Intermediate Hamiltonians for a harmonic trap with a Gaussian plug

In the continuum in three dimensions, H = −½∇² + V(r) (ħ = 1, unit mass), with V(r) = r²/2 + 5e^(−0.5r²). Bound the lowest level E with ℓ = 2 and with ℓ = 3, by splitting off a solvable harmonic Hamiltonian H₀ and projecting the rest on N functions. Errors, in brackets, are relative to the kinetic energy.

Bounds are rounded outwards (lower ones down, upper ones up). Errors come from the printed numbers.

Write H = H₀ + W with W > 0. By Cauchy–Schwarz, W ≥ Σ|i⟩(B⁻¹)ᵢⱼ⟨j| for any N functions, where Bᵢⱼ = ⟨i|1/W|j⟩. Bazley takes H₀'s lowest eigenstates, so the levels are bounded below by those of an N×N matrix, but capped at the first level of H₀ that is left out. Ritz's upper bound uses ⟨i|W|j⟩ in place of B⁻¹. Integrals and eigenvalues are enclosed in interval arithmetic, and errors are measured from the middle of a validated node count's interval. The tables give that matrix's lowest eigenvalue, the cap, and the resulting bounds.

For ℓ = 2, 4.43272483 < E < 4.43272484, with a kinetic energy near 1.30, and the next level is between 6.406038 and 6.406039, with a kinetic energy near 2.38. The base potential 0.5r² − 0.25 leaves W = 0.25 + 5e^(−0.5r²). H₀'s levels begin 3.25, 5.25 and 7.25, and its first two reduced radial functions are r³e^(−r²/2) and (1 − 2r²/7)r³e^(−r²/2). In the first, ⟨1/W⟩ ≈ 1.00921666, whose inverse 0.990868 replaces ⟨W⟩ = 1/4 + 40√6/81 ≈ 1.45962. For N = 2, with normalized functions, B ≈ [[1.009217, −0.6820051], [−0.6820051, 1.841891]] and B⁻¹ ≈ [[1.32155, 0.489336], [0.489336, 0.724109]].
N | matrix's lowest | cap | lower | Ritz | lower, next level
1 | 4.241 | 5.25 | 4.24 (15%) | 4.71 (21%) | 5.25 (49%)
2 | 4.4177 | 7.25 | 4.417 (1.2%) | 4.4352 (0.19%) | 6.12 (12%)
3 | 4.431957 | 9.25 | 4.43195 (0.060%) | 4.43290 (0.013%) | 6.362 (1.9%)
4 | 4.431985 | 45/4 | 4.43198 (0.057%) | 4.43286 (0.010%) | 6.4031 (0.12%)
6 | 4.432616 | 61/4 | 4.43261 (0.0088%) | 4.4327325 (0.00059%) | 6.40534 (0.029%)

Lowering the base to 0.5r² − 3.2 makes W more nearly constant, but lowers the caps. In its lowest state, ⟨1/W⟩ ≈ 0.234778, whose inverse 4.25934 replaces ⟨W⟩ = 3.2 + 40√6/81 ≈ 4.40962. For N = 2, with normalized functions, B ≈ [[0.234777979, −0.0392649801], [−0.0392649801, 0.254644505]] and B⁻¹ ≈ [[4.3720911, 0.67415580], [0.67415580, 4.0309950]].
N | matrix's lowest | cap | lower | Ritz | lower, next level
1 | 4.559 | 2.3 | 2.30 (164%) | 4.71 (21%) | 2.30 (173%)
2 | 4.4326761 | 4.3 | 4.30 (10%) | 4.4352 (0.19%) | 4.30 (88%)
3 | 4.432589 | 6.3 | 4.43258 (0.011%) | 4.43290 (0.013%) | 6.30 (4.5%)
4 | 4.432596 | 8.3 | 4.43259 (0.010%) | 4.43286 (0.010%) | 6.40581 (0.0096%)
6 | 4.4327098 | 12.3 | 4.432709 (0.0012%) | 4.4327325 (0.00059%) | 6.40591 (0.0054%)
The cap sets the lower bound on E at N = 1 and 2.
The lowered base gives the better lower bound on E at N = 3, 4 and 6.

For ℓ = 3, 5.14685814 < E < 5.14685815, with a kinetic energy near 1.83, and the next level is between 7.176976 and 7.176977, with a kinetic energy near 2.90. With the base 0.5r² − 0.25, H₀'s levels begin 4.25, 6.25 and 8.25, and its first two reduced radial functions are r⁴e^(−r²/2) and (1 − 2r²/9)r⁴e^(−r²/2). In the first, ⟨1/W⟩ ≈ 1.373764, whose inverse 0.727927 replaces ⟨W⟩ = 1/4 + 80√6/243 ≈ 1.05642. For N = 2, with normalized functions, B ≈ [[1.373764, −0.8221494], [−0.8221494, 2.135596]] and B⁻¹ ≈ [[0.945843, 0.364125], [0.364125, 0.608432]].
N | matrix's lowest | cap | lower | Ritz | lower, next level
1 | 4.978 | 6.25 | 4.97 (9.7%) | 5.31 (8.9%) | 6.25 (32%)
2 | 5.1196 | 8.25 | 5.119 (1.5%) | 5.1523 (0.30%) | 6.93 (8.5%)
3 | 5.14487 | 41/4 | 5.1448 (0.11%) | 5.14701 (0.0083%) | 7.117 (2.1%)
4 | 5.146699 | 49/4 | 5.14669 (0.0092%) | 5.146885 (0.0015%) | 7.1691 (0.27%)
6 | 5.1467718 | 65/4 | 5.146771 (0.0048%) | 5.1468653 (0.00039%) | 7.17675 (0.0078%)

Lowering the base to 0.5r² − 3.2 makes W more nearly constant, but lowers the caps. In its lowest state, ⟨1/W⟩ ≈ 0.255766, whose inverse 3.90982 replaces ⟨W⟩ = 3.2 + 80√6/243 ≈ 4.00642. For N = 2, with normalized functions, B ≈ [[0.25576599, −0.034099783], [−0.034099783, 0.26525691]] and B⁻¹ ≈ [[3.9780043, 0.51138756], [0.51138756, 3.8356709]].
N | matrix's lowest | cap | lower | Ritz | lower, next level
1 | 5.2098 | 3.3 | 3.30 (101%) | 5.31 (8.9%) | 3.30 (134%)
2 | 5.146532 | 5.3 | 5.14653 (0.018%) | 5.1523 (0.30%) | 5.30 (65%)
3 | 5.146742 | 7.3 | 5.14674 (0.0065%) | 5.14701 (0.0083%) | 7.17614 (0.029%)
4 | 5.1468246 | 9.3 | 5.146824 (0.0019%) | 5.146885 (0.0015%) | 7.17651 (0.016%)
6 | 5.1468439 | 13.3 | 5.146843 (0.00083%) | 5.1468653 (0.00039%) | 7.176925 (0.0018%)
The cap sets the lower bound on E at N = 1.
The lowered base gives the better lower bound on E at N = 2, 3, 4 and 6.